Lehmann's bounds on two ¹A₁g levels of H₈⁶⁺ (regular octagon, R = 2 bohr)

Two electrons move in the continuum around fixed nuclei: H(1), H(2), H(3), H(4), H(5), H(6), H(7) and H(8) go round a regular octagon of side R, where R = 2. In atomic units Ĥ = h₁ + h₂ + 1/r₁₂, with h = −∇²/2 − 1/r_H(1) − 1/r_H(2) − 1/r_H(3) − 1/r_H(4) − 1/r_H(5) − 1/r_H(6) − 1/r_H(7) − 1/r_H(8). Energies omit the nuclear repulsion, 8·1/2 + 8·1/3.696 + 8·1/4.828 + 4·1/5.226 ≈ 8.587. The point group is D8h, with H(1) at (2.61, 0, 0) and the others placed by symmetry. In the sector ¹A₁g (totally symmetric), the levels are E₀ ≤ E₁ ≤ …, with each multiplet counted once. Enclose the lowest few together.

Energy bounds are rounded outwards (lower ones and ρ down, upper ones up), and certified gaps are rounded up. The height above E₀ and its percentage come from the printed bounds.

The states of h below −1.29 are counted by the eigenvalues above 1 of its Birman–Schwinger kernel. Expanding that in 2280 Sturmians, with a bound on the rest, shows that eigenvalue number 26 is at most 0.992, so there are only 25: 4×a₁g + 3×e₁u + 2×e₂g + e₃u + 3×a₂u + e₁g + b₁g + e₂u + b₂g. Gaussian orbitals |i⟩ approximate those, and e₁g + e₁u + b₁g more allow for correlation. Bounds on their residuals prove h ≥ Σ eᵢ|i⟩⟨i| − 1.29(1 − P), where P projects on all 30. These are the main ones used below, with their radius about the centre of charge and their e:

orbital | √⟨r²⟩ | e
1a₁g | 2.38 | −2.9476
1e₁u | 2.60 | −2.7799
1e₂g | 2.79 | −2.4806
2a₁g | 2.45 | −2.1493
2e₁u | 3.4 | −1.7155
3a₁g | 3.4 | −1.6756
4a₁g | 4.3 | −1.4008

Without repulsion a configuration has its bare energy, the sum of its e. A state with an electron outside P is only known to lie above −2.9476 − 1.29 = −4.2376, a ceiling on every bound from these orbitals. Bazley's projection restores part of the repulsion: by Cauchy–Schwarz, 1/r₁₂ is at least the operator that is (Q r₁₂ Q)⁻¹ on a set Q of configurations and 0 elsewhere, so that replacement lowers every level.

Alone in Q, a configuration is lifted by 1/⟨r₁₂⟩, which is less than its true ⟨1/r₁₂⟩, while the others stay at their bare energies. The lowest few are:

sector | configuration | bare | ⟨r₁₂⟩ | bare + 1/⟨r₁₂⟩ | ⟨1/r₁₂⟩
¹A₁g | (1a₁g)² | −2.9476 − 2.9476 = −5.8952 | 3.099 | −5.57 | 0.421
¹A₁g | (1e₁u)² | −2.7799 − 2.7799 = −5.5598 | 3.252 | −5.25 | 0.476
¹A₁g | 1a₁g 2a₁g | −2.9476 − 2.1493 = −5.0969 | 3.029 | −4.77 | 0.461
¹A₁g | (1e₂g)² | −2.4806 − 2.4806 = −4.9612 | 3.606 | −4.68 | 0.418
¹A₁g | 1a₁g 3a₁g | −2.9476 − 1.6756 = −4.6232 | 3.929 | −4.37 | 0.311
¹A₁g | 1e₁u 2e₁u | −2.7799 − 1.7155 = −4.4954 | 3.688 | −4.22 | 0.424
¹A₁g | 1a₁g 4a₁g | −2.9476 − 1.4008 = −4.3484 | 4.555 | −4.13 | 0.290

That projection supplies a ρ ≤ Eₙ. Take the lowest n Ritz functions ψ of K correlated Gaussians, with upper bounds λ and residuals r = (Ĥ − λ)ψ. If their matrix of (Ĥ − x)(Ĥ − ρ) has k negative eigenvalues, then at least k levels lie between x and ρ, so Eₙ₋ₖ > x. That is Lehmann's bound. Even with half its kinetic energy, h is certified to stay above −4.4. So with T the electrons' kinetic energy and any s > 0, Ĥ + c ≥ (T + s)/2 for c = 8.8 + s/2. Dividing the product by Ĥ + c gives a weighted bound, in which (ρ + c)μ takes the place of ‖r‖² when x is near λ, for a certified μ ≥ 2⟨r|(T + s)⁻¹|r⟩. For comparison, "one by one" estimates the gap from applying that to single functions from the top down, each taking as its ρ the better of the result for the level above and Bazley's bound on it.

¹A₁g has 4·5/2 (a₁g⊗a₁g) + 4·5/2 (e₁u⊗e₁u) + 2·3/2 (e₂g⊗e₂g) + 1·2/2 (e₃u⊗e₃u) + 3·4/2 (a₂u⊗a₂u) + 2·3/2 (e₁g⊗e₁g) + 2·3/2 (b₁g⊗b₁g) + 1·2/2 (e₂u⊗e₂u) + 1·2/2 (b₂g⊗b₂g) = 38 configurations. With Q made from the lowest orbitals:

orbitals | size of Q | E₀ ≥ | E₁ ≥ | E₂ ≥
1 | 1 | −5.5726 | −5.5598 | −5.0969
3 | 2 | −5.5712 | −5.1697 | −5.0969
5 | 3 | −5.5707 | −5.1520 | −5.0969
6 | 5 | −5.5643 | −5.1490 | −4.7400
9 | 7 | −5.5633 | −5.1456 | −4.7387
14 | 11 | −5.5630 | −5.1375 | −4.7310
20 | 20 | −5.5613 | −5.1348 | −4.7285
25 | 30 | −5.5609 | −5.1328 | −4.7213
27 | 32 | −5.5608 | −5.1320 | −4.7212
30 | 38 | −5.5607 | −5.1309 | −4.7192

Take n = 2, ρ = −4.72, s = 2 and c = 9.8. In brackets is each Ritz value's gap to its weighted lower bound, with both rounded outwards:

K | λ₀ | λ₁ | seconds
4 | −5.529 (0.295) | −5.076 (0.646) | 0.3
8 | −5.548 (0.086) | −5.100 (0.265) | 0.9
16 | −5.5541 (0.0254) | −5.109 (0.078) | 2.5
32 | −5.5556 (0.0048) | −5.112 (0.016) | 9.4
64 | −5.55597 (0.00064) | −5.1126 (0.0020) | 38
128 | −5.556009 (0.000071) | −5.11266 (0.00023) | 160

At K = 128, the certified gaps compare with the estimates from the matrix's diagonal alone:

level | ‖r‖²/(ρ − λ) | unweighted gap | μ(ρ + c)/(ρ − λ) | weighted gap | one by one
E₀ | 0.0220/0.836009 ≈ 0.026 | 0.027 | 1.16×10⁻⁵·5.08/0.836009 ≈ 7.0×10⁻⁵ | 0.000071 | 0.00012
E₁ | 0.0274/0.39266 ≈ 0.070 | 0.070 | 1.71×10⁻⁵·5.08/0.39266 ≈ 0.00022 | 0.00023 | 0.00022

level | leading configurations (uncertified) | best enclosure | height above E₀
E₀ | (1a₁g)² 86%, (1e₁u)² 12% | [−5.556080, −5.556009] | —
E₁ | (1e₁u)² 77%, (1a₁g)² 11% | [−5.11289, −5.11266] | [0.443119, 0.443420] (±0.034%)